Ge–H stretches of (bromomethyl)germane with 2 quanta

In (bromomethyl)germane (SMILES [GeH3][CH2]Br), take 3 Ge–H bonds that share their Ge atom, namely those of the GeH₃ group, and no other motion. With Δrᵢ a bond's extension and Morse parameters a = 1.45 Å⁻¹, let xᵢ = aᵢΔrᵢ ∈ ℝ, pᵢ = −i∂/∂xᵢ and yᵢ = 1 − exp(−xᵢ). Masses, angles and B3LYP/def2-SVP force constants, rounded, give in cm⁻¹

H = 35.6(p₁² + p₂² + p₃²) − 0.33p₁p₂ − 0.32(p₁p₃ + p₂p₃) + 32500(y₁² + y₂²) + 31500y₃² + 130y₁y₂ + 120(y₁y₃ + y₂y₃).

With eigenvalues E₀ ≤ E₁ ≤ … counted by multiplicity, enclose the cluster E₄ to E₉, in which the bonds share 2 quanta. All claims are about this model, not about experiment.

Bounds, including derived ones and the highest Ritz value, are rounded outwards (lower ones down, upper ones up), and the fraction paid for each cross term is rounded up (even if exact). Percentages come from the printed numbers.

Uncoupled, the Morse levels are 2151.279(v + ½) − 35.6(v + ½)² for bonds 1, 2 and 2117.924(v + ½) − 35.6(v + ½)² for bond 3. In products of those states the cluster's diagonal energies are 7272.9 for |200⟩, |020⟩; 7344.2 for |110⟩; 7310.8 for |101⟩, |011⟩; 7206.2 for |002⟩. Moving one quantum gives elements such as ⟨200|H|110⟩ = −3.7 and ⟨110|H|101⟩ = −2.7; for harmonic bonds 1 and 2 with a single quantum it would be −0.165·30.21 + 65/30.21 = −2.8, where 30.21 is √(32500/35.6). The eigenvalues of this block are the usual local-mode estimate, and are not bounds.

To count levels, pay for each cross term out of its two squares (2|ab| ≤ a² + b²). That leaves 0.99 of the pᵢ² terms and (0.995, 0.995, 0.996) of the yᵢ² terms, so H is at least a sum of Morse oscillators with levels 2135.137(v + ½) − 35.244(v + ½)² for bonds 1, 2 and 2103.088(v + ½) − 35.244(v + ½)² for bond 3. It gives E₄ ≥ 7154.9, which is 50.9 too low. But it has just 10 states with at most 2 quanta, and the lowest of the others, |003⟩, proves E₁₀ ≥ 9046.5.

That is 1702 above the highest Ritz value in those 10 products, 7344.95, so Temple's inequality, with that Ritz vector's variance, gives E₉ ≥ 7344.74. For the other levels it would divide by spacings inside the cluster. Lehmann's method needs only the outer gap: if (H − λ)(H − 9046.5) is negative on a j-dimensional space, then E_(10−j) > λ. The table gives the distance between Lehmann's and Ritz's bounds before rounding (but with their floating-point margins), for three levels and for the widest in the cluster, which is also given relative to the cluster's spread of 139.

quanta in the basis | functions | E₀ | E₄ | E₉ | widest | widest/spread | time
≤ 2 | 10 | 0.0016 | 0.17 | 0.19 | 0.25 | 0.18% | 50 ms
≤ 4 | 35 | 7.8×10⁻⁶ | 0.016 | 0.018 | 0.022 | 0.016% | 80 ms
≤ 6 | 84 | 1.1×10⁻⁷ | 0.00016 | 0.00015 | 0.00019 | 0.00014% | 100 ms
≤ 8 | 165 | 6.0×10⁻⁸ | 2.7×10⁻⁶ | 2.0×10⁻⁶ | 3.0×10⁻⁶ | 2.2×10⁻⁶% | 400 ms

The best enclosures are 3183.60962 ≤ E₀ ≤ 3183.60963 and the following. The last column is the Ritz state's weight on products with all quanta in one bond, uncertified.

level | enclosure | block's eigenvalue | which is | weight
E₄ | [7205.81651, 7205.81652] | 7205.8937 | too high | 1.00
E₅ | [7271.89989, 7271.89990] | 7271.9838 | too high | 0.98
E₆ | [7272.55836, 7272.55837] | 7272.6380 | too high | 0.99
E₇ | [7308.42265, 7308.42266] | 7308.5070 | too high | 0.02
E₈ | [7313.80737, 7313.80738] | 7313.8705 | too high | 0.01
E₉ | [7344.86243, 7344.86244] | 7344.9346 | too high | 0.005

The same calculation encloses the lower clusters. The lowest 3 levels of a cluster span [36.520, 36.521] with 1 quantum and [66.741, 66.742] with 2. So for these Ge–H bonds the span provably grows from 1 to 2 quanta.

Gaps and ratios use the printed bounds unless stated. Intermediate decimals and uncertified values are each rounded from full precision.